LiHe⁴⁺ at a bond length of 1.5: a lower bound from the local energy of a combination of Slater functions

An electron moves around these fixed nuclei, with positions (x, y, z) in bohr:
  1: charge 3 at (0, 0, −0.34)
  2: charge 2 at (0, 0, 1.16)
E is the ground-state energy. In atomic units, without the constant repulsion between the nuclei, H = −∇²/2 + V, where V is the sum over the nuclei of −(charge)/(distance from the nucleus). Write Δ for ∇².
A variational calculation with many Gaussians gives E ≈ −5.870 (computed). The task is to prove a lower bound without a basis set.

Terms that are alike share a coefficient, and are written as sums:
  Σ is over all the nuclei
  Σ_A is over nucleus 1
  Σ_B is over nucleus 2
  Σ_K is over the pair (1, 2), 1.5 apart
Inside a sum, a is the electron's distance from the first nucleus and b from the second. So |∇a| = 1 and Δa = 2/a, and c = ∇a·∇b is the cosine of the angle between the directions to the two nuclei. Also r² = x² + y² + z².

For a positive function P, which may have cusps but no kink across a surface, the local energy of φ = P is
  W = Hφ/φ = V − ΔP/(2P).
For any state ψ, integration by parts gives ⟨ψ|H − W|ψ⟩ = ∫|∇ψ − ψ∇φ/φ|²/2 ≥ 0, so E ≥ inf W (Barta's inequality). If P is a linear combination of fixed functions, W ≥ a given bound is one linear constraint on the coefficients for each point, so the best bound comes from linear programs, and needs no integrals. Only a few constraints are active. Adding a multiple of f to P changes W at the rate ((V − W)f − Δf/2)/P. The sum of these rates, weighted by the active constraints' Lagrange multipliers, is the rate at which the best bound starts to change, so it gives the coefficient's sign. The exception is an f that outgrows P far away, as a negative coefficient would then make P negative. Limits are for ε → 0⁺. Where W diverges, the constraint is that its leading coefficient is not negative, and the rates are those of that coefficient. The rates use the printed coefficients. Multipliers and optimized values are only computed. The multipliers add up to 1, apart from those where W diverges, and negligible ones are left out. “Proved” means that P > 0 and W ≥ the bound were verified for all configurations by interval arithmetic on boxes, with 1/r as a coordinate far away, and with each pole bounded through its coefficient. Proved bounds are rounded down, and the gaps and their percentages come from the bounds and E as printed.

Far away, W tends to −k²/2 if P falls off as exp(−kr), so the bound can only approach E if k ≤ √(−2E) ≈ 3.43. Start with equal orbitals on all the nuclei, P = Σ(exp(−3.2a)). At a nucleus, W has a pole with coefficient 3.2/P minus the charge. For one nucleus of each kind:
  nucleus 1: P ≈ 1.008, coefficient 0.175
  nucleus 2: P ≈ 1.008, coefficient 1.175
No pole is negative, and E ≥ −7.58 is proved, which leaves a gap of 1.7 to the computed E. W is lowest at (0, 0, 0.34), 0.68 from nucleus 1, which is constraint (1).

Each new term comes from a scan of simple ones, with exponents and constants sized from the variational calculation. Every candidate in turn is added, with all the coefficients roughly optimized, and is set aside if that fails or makes them very large. One of the rest is picked by how close its bound comes to the computed E, with a penalty for a long formula. The other candidates shown are sampled afterwards, favouring those that gain, but leaving out any that beat it or nearly tie. Pairs of the candidates shown are tried too, though some may be skipped. A pair is kept only if it looks clearly better than those tried that include the term picked and have no tiny coefficient. The search also tries dropping a term that it added earlier. These tries are reported only when they are adopted.

Round 1. About 50 candidates are tried for a term βf, including these:
  f = Σ_K(exp(−3.2a − 1.6b)), Δf = Σ_K((−6.4/a − 3.2/b + 2.56(5 + 4c)) exp(−3.2a − 1.6b)).
  f = Σ_K((a + b)² exp(−1.6a − 1.6b)), Δf = Σ_K((4(a + b)/a − 3.2(a + b)²/a + 4(a + b)/b − 3.2(a + b)²/b + 4(1 + c) − 12.8(1 + c)(a + b) + 5.12(1 + c)(a + b)²) exp(−1.6a − 1.6b)). It outgrows P far away, so β ≥ 0.
  f = Σ_A(exp(−3.2a)), Δf = Σ_A((10.24 − 6.4/a) exp(−3.2a)).
  f = Σ_K((a + b) exp(−1.6a − 1.6b)), Δf = Σ_K((2/a − 3.2(a + b)/a + 2/b − 3.2(a + b)/b − 6.4(1 + c) + 5.12(1 + c)(a + b)) exp(−1.6a − 1.6b)). It outgrows P far away, so β ≥ 0.
  f = Σ_K(exp(−1.6a − 1.6b)), Δf = Σ_K((−3.2/a − 3.2/b + 5.12(1 + c)) exp(−1.6a − 1.6b)).
  f = Σ_K(b² exp(−3.2a)), Δf = Σ_K((6 − 6.4b²/a + 10.24b² − 12.8bc) exp(−3.2a)). It outgrows P far away, so β ≥ 0.
With all the coefficients optimized again:
  f | rate at (1) | best β | bound
  Σ_K(exp(−3.2a − 1.6b)) | 1.0 | 1.9 | −6.80
  Σ_K((a + b)² exp(−1.6a − 1.6b)) | 1.6 | 0.31 | −7.26
  Σ_A(exp(−3.2a)) | 0.19 | 1.0 | −7.52
  Σ_K((a + b) exp(−1.6a − 1.6b)) | 2.4 | 0.61 | −6.76
  Σ_K(exp(−1.6a − 1.6b)) | 2.5 | 1.1 | −6.26
  Σ_K(b² exp(−3.2a)) | −4.9 | no gain (meaning under about 1% of what is left to gain)
Keep Σ_K(exp(−1.6a − 1.6b)), so that P = Σ(exp(−3.2a)) + β Σ_K(exp(−1.6a − 1.6b)).
With β = 1.1, E ≥ −6.26 is proved, which leaves a gap of 0.39.
At the optimum, the active constraint is:
  (1) (0.19, 0, −0.13), 0.28 from nucleus 1: multiplier 1

Round 2. About 50 candidates are tried for a term γf, including these:
  f = Σ_A(exp(−10a)), Δf = Σ_A((100 − 20/a) exp(−10a)).
  f = Σ_B(exp(−3.2a)/(1 + a)), Δf = Σ_B((−6.4/(a(1 + a)) + 10.24/(1 + a) − 2/(a(1 + a)²) + 6.4/(1 + a)² + 2/(1 + a)³) exp(−3.2a)).
  f = Σ_B(exp(−3.2a)), Δf = Σ_B((10.24 − 6.4/a) exp(−3.2a)).
  f = Σ_B(a² exp(−3.2a)), Δf = Σ_B((6 − 19.2a + 10.24a²) exp(−3.2a)). It outgrows P far away, so γ ≥ 0.
  f = Σ_K((b² − a²) exp(−6b)), Δf = Σ_K((12a²/b − 36b − 36a² + 24ac + 36b²) exp(−6b)).
With all the coefficients optimized again:
  f | rate at (1) | best γ | bound
  Σ_A(exp(−10a)) | −2.4 | −0.0051 | −6.25
  Σ_B(exp(−3.2a)/(1 + a)) | −0.13 | −0.52 | −6.19
  Σ_B(exp(−3.2a)) | −0.26 | −0.96 | −6.06
  Σ_B(a² exp(−3.2a)) | −0.28 | no gain
  Σ_K((b² − a²) exp(−6b)) | −0.011 | no gain
Keep Σ_B(exp(−3.2a)), so that P = Σ(exp(−3.2a)) + β Σ_K(exp(−1.6a − 1.6b)) + γ Σ_B(exp(−3.2a)).
With γ = −0.95 and β = 0.9, E ≥ −6.064 is proved, which leaves a gap of 0.19.

Round 3. So far k = 3.2. Try other values in P = Σ(exp(−ka)) + β Σ_K(exp(−0.5ka − 0.5kb)) + γ Σ_B(exp(−ka)), optimizing the coefficients for each:
  k = 2.4: −17.044
  k = 2.7: −12.789
  k = 2.9: −9.591
  k = 3.2: −6.062
  k = 3.4: −6.380
So k stays at 3.2.

Round 4. About 50 candidates are tried for a term δf, including these:
  f = Σ_B(a exp(−3.2a)), Δf = Σ_B((2/a − 12.8 + 10.24a) exp(−3.2a)). It outgrows P far away, so δ ≥ 0.
  f = Σ_B(exp(−6a)), Δf = Σ_B((36 − 12/a) exp(−6a)).
  f = Σ_K(exp(−3.2b)/(0.5 + a)), Δf = Σ_K((−6.4/(b(0.5 + a)) + 10.24/(0.5 + a) − 2/(a(0.5 + a)²) + 6.4c/(0.5 + a)² + 2/(0.5 + a)³) exp(−3.2b)).
  f = Σ_K(exp(−2.56a − 0.64b)), Δf = Σ_K((−5.12/a − 1.28/b + 0.4096(17 + 8c)) exp(−2.56a − 0.64b)).
With all the coefficients optimized again:
  f | best δ | bound
  Σ_B(a exp(−3.2a)) | no gain
  Σ_B(exp(−6a)) | no gain
  Σ_K(exp(−3.2b)/(0.5 + a)) | −0.46 | −6.045
  Σ_K(exp(−2.56a − 0.64b)) | 0.52 | −5.964
Keep Σ_K(exp(−2.56a − 0.64b)), so that P = Σ(exp(−3.2a)) + β Σ_K(exp(−1.6a − 1.6b)) + γ Σ_B(exp(−3.2a)) + δ Σ_K(exp(−2.56a − 0.64b)).
With δ = 0.5, γ = −0.94 and β = 0.34, E ≥ −5.966 is proved, which leaves a gap of 0.096.
At the optimum, the active constraints are:
  (1) (0.46, 0, −0.43), 0.47 from nucleus 1: multiplier 0.92
  (2) (0.68, 0, 0.89), 0.73 from nucleus 2: multiplier 0.08

Round 5. About 50 candidates are tried for a term ηf, including these:
  f = Σ_K(exp(−3.2a − 1.6b)).
  f = Σ_B(a exp(−3.2a)). It outgrows P far away, so η ≥ 0.
  f = Σ_K(exp(−0.64a − 2.56b)), Δf = Σ_K((−1.28/a − 5.12/b + 0.4096(17 + 8c)) exp(−0.64a − 2.56b)).
  f = Σ_K(ab exp(−1.6a − 1.6b)), Δf = Σ_K((2a/b + 2b/a − 3.2a(2 + c) − 3.2b(2 + c) + 2c + 5.12ab(1 + c)) exp(−1.6a − 1.6b)). It outgrows P far away, so η ≥ 0.
  f = Σ_K(b² exp(−3.2a)). It outgrows P far away, so η ≥ 0.
  f = Σ_K(exp(−3.2a)/(0.5 + b)), Δf = Σ_K((−6.4/(a(0.5 + b)) + 10.24/(0.5 + b) − 2/(b(0.5 + b)²) + 6.4c/(0.5 + b)² + 2/(0.5 + b)³) exp(−3.2a)).
With all the coefficients optimized again:
  f | rates at (1), (2) | weighted sum | best η | bound
  Σ_K(exp(−3.2a − 1.6b)) | −0.14, −0.14 | −0.14 | −0.45 | −5.913
  Σ_B(a exp(−3.2a)) | −0.094, 5.5 | 0.35 | 0.022 | −5.959
  Σ_K(exp(−0.64a − 2.56b)) | −0.11, 2.3 | 0.083 | 0.069 | −5.960
  Σ_K(ab exp(−1.6a − 1.6b)) | −0.011, 2.5 | 0.19 | 0.050 | −5.960
  Σ_K(b² exp(−3.2a)) | 1.6, −1.0 | 1.4 | 0.016 | −5.954
  Σ_K(exp(−3.2a)/(0.5 + b)) | −0.20, −0.41 | −0.22 | −0.30 | −5.919
Keep Σ_K(exp(−3.2a − 1.6b)), so that P = Σ(exp(−3.2a)) + β Σ_K(exp(−1.6a − 1.6b)) + γ Σ_B(exp(−3.2a)) + δ Σ_K(exp(−2.56a − 0.64b)) + η Σ_K(exp(−3.2a − 1.6b)).
With η = −0.45, δ = 0.6, γ = −0.95 and β = 0.39, E ≥ −5.914 is proved, which leaves a gap of 0.044.
At the optimum, the active constraints are:
  (1) (0.31, 0, −0.48), 0.34 from nucleus 1: multiplier 0.77
  (2) (0, 0, 0.11), 0.45 from nucleus 1: multiplier 0.21
  (3) (0.02, 0, 0.88), 0.28 from nucleus 2: multiplier 0.02

Round 6. About 45 candidates are tried for a term ζf, including these:
  f = Σ_A(a³ exp(−3.2a)), Δf = Σ_A((12a − 25.6a² + 10.24a³) exp(−3.2a)). It outgrows P far away, so ζ ≥ 0.
  f = exp(−3.2√(0.2 + r²)), Δf = (10.24r²/(0.2 + r²) + 3.2r²/((0.2 + r²)√(0.2 + r²)) − 9.6/√(0.2 + r²)) exp(−3.2√(0.2 + r²)).
  f = Σ_A(exp(−6a)), Δf = Σ_A((36 − 12/a) exp(−6a)).
  f = Σ_K((a + b) exp(−1.6a − 1.6b)). It outgrows P far away, so ζ ≥ 0.
  f = Σ_B(a exp(−3.2a)). It outgrows P far away, so ζ ≥ 0.
  f = Σ_K((a² − b²) exp(−10a)), Δf = Σ_K((−60a + 20b²/a + 100a² − 100b² + 40bc) exp(−10a)).
With all the coefficients optimized again:
  f | rates at (1), (2), (3) | weighted sum | best ζ | bound
  Σ_A(a³ exp(−3.2a)) | −0.73, −0.55, −0.93 | −0.70 | no gain
  exp(−3.2√(0.2 + r²)) | −0.47, 4.7, −1.9 | 0.59 | 0.0085 | −5.909
  Σ_A(exp(−6a)) | −1.4, −1.4, −0.12 | −1.4 | −0.015 | −5.897
  Σ_K((a + b) exp(−1.6a − 1.6b)) | −0.33, 0.12, 0.59 | −0.22 | no gain
  Σ_B(a exp(−3.2a)) | −0.11, −0.27, 1.6 | −0.11 | no gain
  Σ_K((a² − b²) exp(−10a)) | 4.2, 1.8, −0.0019 | 3.6 | 0.0025 | −5.905
Keep Σ_A(exp(−6a)), so that P = Σ(exp(−3.2a)) + β Σ_K(exp(−1.6a − 1.6b)) + γ Σ_B(exp(−3.2a)) + δ Σ_K(exp(−2.56a − 0.64b)) + η Σ_K(exp(−3.2a − 1.6b)) + ζ Σ_A(exp(−6a)).
With ζ = −0.015, η = −0.4, δ = 0.57, γ = −0.949 and β = 0.38, E ≥ −5.899 is proved, which leaves a gap of 0.029.
At the optimum, the active constraints are:
  (1) (0.39, 0, −0.05), 0.49 from nucleus 1: multiplier 0.65
  (2) (0, 0, −0.5), 0.16 from nucleus 1: multiplier 0.31
  (3) (0.37, 0, 0.99), 0.41 from nucleus 2: multiplier 0.03
  (4) (0, 0, 0.16), 0.50 from nucleus 1: multiplier 0.01

Round 7. About 40 candidates are tried for a term κf, including these:
  f = Σ_B(exp(−3.2a)/(0.5 + a)), Δf = Σ_B((−6.4/(a(0.5 + a)) + 10.24/(0.5 + a) − 2/(a(0.5 + a)²) + 6.4/(0.5 + a)² + 2/(0.5 + a)³) exp(−3.2a)).
  f = Σ_K((b − a) exp(−3.2b)), Δf = Σ_K((−2/a + 2/b − 12.8 + 6.4a/b − 10.24a + 10.24b + 6.4c) exp(−3.2b)).
  f = Σ_B(exp(−10a)), Δf = Σ_B((100 − 20/a) exp(−10a)).
  f = exp(−6√(0.5 + r²)), Δf = (36r²/(0.5 + r²) + 6r²/((0.5 + r²)√(0.5 + r²)) − 18/√(0.5 + r²)) exp(−6√(0.5 + r²)).
  f = Σ_K((a + b) exp(−1.6a − 1.6b)). It outgrows P far away, so κ ≥ 0.
  f = Σ_K((a² − b²) exp(−6a)), Δf = Σ_K((−36a + 12b²/a + 36a² − 36b² + 24bc) exp(−6a)).
  f = Σ_A(a³ exp(−3.2a)). It outgrows P far away, so κ ≥ 0.
With all the coefficients optimized again:
  f | rates at (1), (2), (3), (4) | weighted sum | best κ | bound
  Σ_B(exp(−3.2a)/(0.5 + a)) | −0.20, −0.059, −2.5, −0.53 | −0.23 | −0.0018 | −5.8972
  Σ_K((b − a) exp(−3.2b)) | 0.12, −0.14, 2.2, 0.72 | 0.11 | no gain
  Σ_B(exp(−10a)) | −0.00045, −0.0000049, −7.8, −0.0063 | −0.23 | −0.0019 | −5.8970
  exp(−6√(0.5 + r²)) | 0.11, −0.082, −0.069, 0.39 | 0.048 | 0.20 | −5.8927
  Σ_K((a + b) exp(−1.6a − 1.6b)) | 0.208, −1.15, 2.60, 0.310 | −0.14 | no gain
  Σ_K((a² − b²) exp(−6a)) | 3.9, −17, −0.037, 3.9 | −2.7 | −0.0021 | −5.8934
  Σ_A(a³ exp(−3.2a)) | −0.49, −0.58, −0.10, −0.47 | −0.51 | no gain
Keep exp(−6√(0.5 + r²)), so that P = Σ(exp(−3.2a)) + β Σ_K(exp(−1.6a − 1.6b)) + γ Σ_B(exp(−3.2a)) + δ Σ_K(exp(−2.56a − 0.64b)) + η Σ_K(exp(−3.2a − 1.6b)) + ζ Σ_A(exp(−6a)) + κ exp(−6√(0.5 + r²)).
With κ = 0.2, ζ = −0.013, η = −0.48, δ = 0.57, γ = −0.946 and β = 0.388, E ≥ −5.893 is proved, which leaves a gap of 0.023.

In all, P = Σ(exp(−3.2a)) + 0.388 Σ_K(exp(−1.6a − 1.6b)) − 0.946 Σ_B(exp(−3.2a)) + 0.57 Σ_K(exp(−2.56a − 0.64b)) − 0.48 Σ_K(exp(−3.2a − 1.6b)) − 0.013 Σ_A(exp(−6a)) + 0.2 exp(−6√(0.5 + r²))
gives E ≥ −5.893. The gap is 0.39% of the binding energy, −E.